Two bosons and an impurity in a one-dimensional trap

Two identical bosons A of mass 1 and an atom B of mass 1 move on a continuous line, each in a harmonic trap with ħ = ω = 1. Pairs repel by gδ(x − x′), with g(AA) = 10 and g(AB) = 10. E is the lowest level of odd parity of the internal motion, without the centre of mass's ½.

Bounds are rounded outwards (lower ones down, upper ones up). Gaps come from the printed numbers.

In mass-scaled coordinates this is a plane oscillator, where a pair of reduced mass μ makes a δ line of strength γ = g√μ: 10√(1/2) = 7.0711 for AA and 10√(1/2) = 7.0711 for AB. Each ordering fills a wedge of angle φ, with cos²φ = (1/2) × (1/2)/1² = 1/4 (60.00°) for AAB and cos²φ = (1/2) × (1/2)/1² = 1/4 (60.00°) for ABA. Free levels are 2, 4, 4, 6, 6, 6, 8, 8, …, and hard cores on all three pairs give 1 + 180°/60.00° in AAB, so 2 ≤ E ≤ 4.

In the free state with (1, 0) quanta along and across AA, √π V = 7.0711 + 2 × 7.0711 × 1/4 ≈ 10.607, so first order estimates 2 + 10.607/√π = 7.984, beyond even the hard-core value.

Weinstein weakens each line by letting it act on only n Hermite modes. With G their free resolvent, each negative eigenvalue of 1/γ + G(ε) is a level lifted above ε. Take ε = 3.42 and the mode x exp(−x²/2), which leaves 1.92 for the motion across. On one line G = Γ(−0.71)/2Γ(−0.21) = 0.3900. Between lines whose directions differ by θ, √π G = Σⱼ C(2j, j) 4⁻ʲ cos²ʲ⁻¹θ (cos²θ − 2j sin²θ)/(2j + 2 − ε):
AA and AB, θ = 60.00°: √(1/4) × [−1/1.42 − (5/8)/0.58 − (33/128)/2.58 − (85/1024)/4.58 − 0.0246/6.58 + …], so the whole series gives G = −0.5373
AB and the other AB, θ = 180° − 60.00°: −√(1/4) × [−1/1.42 − (5/8)/0.58 − (33/128)/2.58 − (85/1024)/4.58 − 0.0246/6.58 + …], so G = 0.5373.
On AA and the normalized sum of the AB modes (whose coupling to AA gains √2), 1/γ + G = [[0.1414 + 0.3900, −0.7599], [−0.7599, 0.1414 + 0.3900 + 0.5373]], with eigenvalues −0.0059 and 1.61. Of one free level under 3.42, none can stay, so E ≥ 3.42. At 3.47, [[0.593, −0.792], [−0.792, 1.153]] lifts zero of one, too few.

Rayleigh–Ritz with polynomials in each wedge's polar coordinates gives upper bounds. Gaps are relative to the shift from 2, about 1.63.
n | trial functions | lower | upper | gap | time
1 | hard cores | 3.42 | 4.00 | 36% | 80 ms
2 | 12 | 3.616 | 3.664 | 2.9% | 90 ms
4 | 40 | 3.62533 | 3.62618 | 0.052% | 0.11 s
8 | 84 | 3.626069 | 3.626164 | 0.0058% | 0.15 s
16 | 180 | 3.626150 | 3.626164 | 0.00086% | 0.26 s
32 | 288 | 3.6261615 | 3.6261635 | 0.00012% | 0.58 s
So 3.6261615 ≤ E ≤ 3.6261635. Eight modes give 2.406 without AA (whose trial ⟨V⟩ is 0.224) and 2.850 without AB (whose trial ⟨V⟩ is 0.112).

The same methods enclose the other low levels of this symmetry.
level | free | bounds (lower at n = 8) | all cores hard
second | 4 | [5.56039, 5.56083] | 3 + 180°/60.00° ≈ 6.000 in AAB
third | 4 | [6.351323, 6.351325] | 1 + 360°/60.00° ≈ 7.000 in AAB
fourth | 6 | [6.831883, 6.831884] | 1 + 360°/60.00° ≈ 7.000 in ABA
fifth | 6 | [7.5051, 7.5064] | 5 + 180°/60.00° ≈ 8.000 in AAB
sixth | 6 | [8.289841, 8.289849] | 3 + 360°/60.00° ≈ 9.000 in AAB

Scaling all couplings:
g(AA), g(AB) | lower at n = 16 | upper
1, 1 | 2.4935153 | 2.4935164
5, 5 | 3.331934 | 3.331946
20, 20 | 3.804421 | 3.804434
100, 100 | 3.9598066 | 3.9598163